Certifying the spin gap of an acyclic C₁₂H₁₄ anion in the Hubbard model

The neutral parent is C₁₂H₁₄, with the SMILES [CH2]C(=C)C([CH2])=CC=CC(=C)C=C. Its 12 carbons, numbered in that order, have one π orbital each, and the 11 bonds are 1–2–3, 4–5, 6–7–8–9–10, 11–12, 2–4, 4–6 and 9–11. The Hamiltonian is H = −t Σ hᵢⱼ + U Σ nᵢ↑nᵢ↓, where hᵢⱼ = Σσ (c†ᵢσ cⱼσ + h.c.) hops along a bond. Here t = 1 and U = 3, so energies are in units of t.

For 13 π electrons in this finite lattice model, E(S) is the lowest energy with total spin S. Which spin lies lowest, and by how much?

Bounds are rounded outwards (lower ones down, upper ones up). Gaps and ratios come from the rounded numbers.

The Hückel levels are ±2.109, ±1.913, ±1.325, ±0.880, ±0.601 and 0 (twice), so 13 free electrons leave an open shell, with three in the two orbitals at 0. That level is spanned by |1⟩ − |3⟩ and |5⟩ − |6⟩ + |8⟩ − |10⟩, which share no atom. The table has the first four of the six possible spins.

S | multiplets | free electrons | E(S) ≤ (Lanczos vector)
1/2 | 339,768 | −13.66 | −5.407
3/2 | 283,140 | −13.06 | −5.122
5/2 | 94,380 | −11.57 | −4.378
7/2 | 13,728 | −9.37 | −3.184

The trial states suggest Δ = E(3/2) − E(1/2) ≈ 0.285, but a positive lower bound on Δ needs a lower bound on E(3/2) above −5.407. We minimize ⟨H⟩ over moments for which ⟨A†B⟩ is a positive semidefinite matrix, and verify the dual solution in interval arithmetic. The sector enters as ⟨A†Z⟩ = 0 for Z = Σnᵢ − 13 and the total Sᶻ − S and S⁺, which annihilate a multiplet's top state. Moments are averaged over the symmetry (1↔3). Rung 0 draws A and B from 1, cᵢσ, nᵢ, nᵢ↑nᵢ↓, cᵢ↑cᵢ↓ and the spins Sᵢ, and each later rung adds a family, all together with adjoints, spin-rotated images and i ↔ j.

rung | added | moments | seconds | E(1/2) ≥ | E(3/2) ≥ | Δ ≥ | Δ ≤
0 | – | 758 and 758 | 1.8 | −10.657 | −10.056 | −4.649 | 5.535
1 | nᵢ↓cᵢ↑ on the 12 atoms | 1092 and 1092 | 2.5 | −6.401 | −6.033 | −0.626 | 1.279
2 | Sᶻᵢcⱼ↑ + S⁻ᵢcⱼ↓ on the 11 bonds | 2198 and 2198 | 14 | −5.880 | −5.558 | −0.151 | 0.758
3 | Sᶻᵢcₖ↑ + S⁻ᵢcₖ↓ on the 13 pairs i, k two bonds apart | 4354 and 4354 | 76 | −5.691 | −5.456 | −0.049 | 0.569

No rung proves Δ > 0: the last leaves 0.334 between the bounds on E(3/2), which is 1.2 times the expected gap. The differences of each rung's two lower bounds, 0.368, 0.322 and 0.235 from rung 1 on, are only estimates. At rung 2, a rotation-invariant mixture with only ⟨S²⟩ ≥ 15/4 has 1116 moments and gives E(3/2) ≥ −5.926, a loss of 0.368. Keeping Sᶻ = 3/2 but dropping the condition on S⁺ gives −5.558, with no loss at these digits.

Some uncertified moments at rung 3, beside the symmetry-averaged trial states', are:

moment | S = 1/2, optimum | S = 1/2, trial | S = 3/2, optimum | S = 3/2, trial
⟨Sᶻ₁⟩ | 0.189 | 0.301 | 0.304 | 0.315
⟨Sᶻ₂⟩ | −0.040 | −0.089 | −0.043 | −0.070
⟨Sᶻ₄⟩ | 0.003 | 0.020 | 0.011 | 0.0003
⟨Sᶻ₅⟩ | 0.043 | −0.041 | 0.260 | 0.304
⟨Sᶻ₆⟩ | 0.023 | −0.009 | 0.123 | 0.129
⟨Sᶻ₇⟩ | −0.001 | 0.004 | 0.024 | 0.020
⟨Sᶻ₈⟩ | 0.027 | 0.003 | 0.125 | 0.136
⟨Sᶻ₉⟩ | −0.005 | −0.003 | 0.003 | −0.018
⟨h₁₂⟩ | 1.094 | 1.110 | 1.038 | 1.066
⟨h₂₄⟩ | 0.739 | 0.667 | 0.830 | 0.763
⟨h₄₅⟩ | 1.206 | 1.274 | 1.042 | 1.005
⟨h₄₆⟩ | 0.960 | 0.943 | 0.986 | 1.034
⟨h₆₇⟩ | 1.159 | 1.184 | 1.105 | 1.115
⟨h₇₈⟩ | 1.156 | 1.188 | 1.113 | 1.105
⟨h₈₉⟩ | 0.960 | 0.935 | 0.973 | 1.026
⟨h₉,₁₀⟩ | 1.178 | 1.257 | 1.010 | 1.003
electrons per orbital at −0.880 | 1.845 | 1.821 | 1.834 | 1.834
electrons per orbital at −0.601 | 1.803 | 1.796 | 1.722 | 1.802
electrons per orbital at 0.000 | 1.272 | 1.398 | 1.069 | 1.021
electrons per orbital at 0.601 | 0.400 | 0.300 | 0.776 | 0.965
electrons per orbital at 0.880 | 0.272 | 0.220 | 0.384 | 0.286

For other values of U the first rungs give these lower bounds on Δ.

U | E(1/2) ≤ | E(3/2) ≤ | difference | rung 1 | rung 2
1 | −10.465 | −10.015 | 0.450 | 0.241 | 0.356
2 | −7.738 | −7.386 | 0.352 | −0.221 | 0.085
4 | −3.391 | −3.154 | 0.237 | −0.942 | −0.338
8 | 2.840 | 2.971 | 0.131 | −1.563 | −0.690
16 | 12.304 | 12.366 | 0.062 | −1.831 | −0.817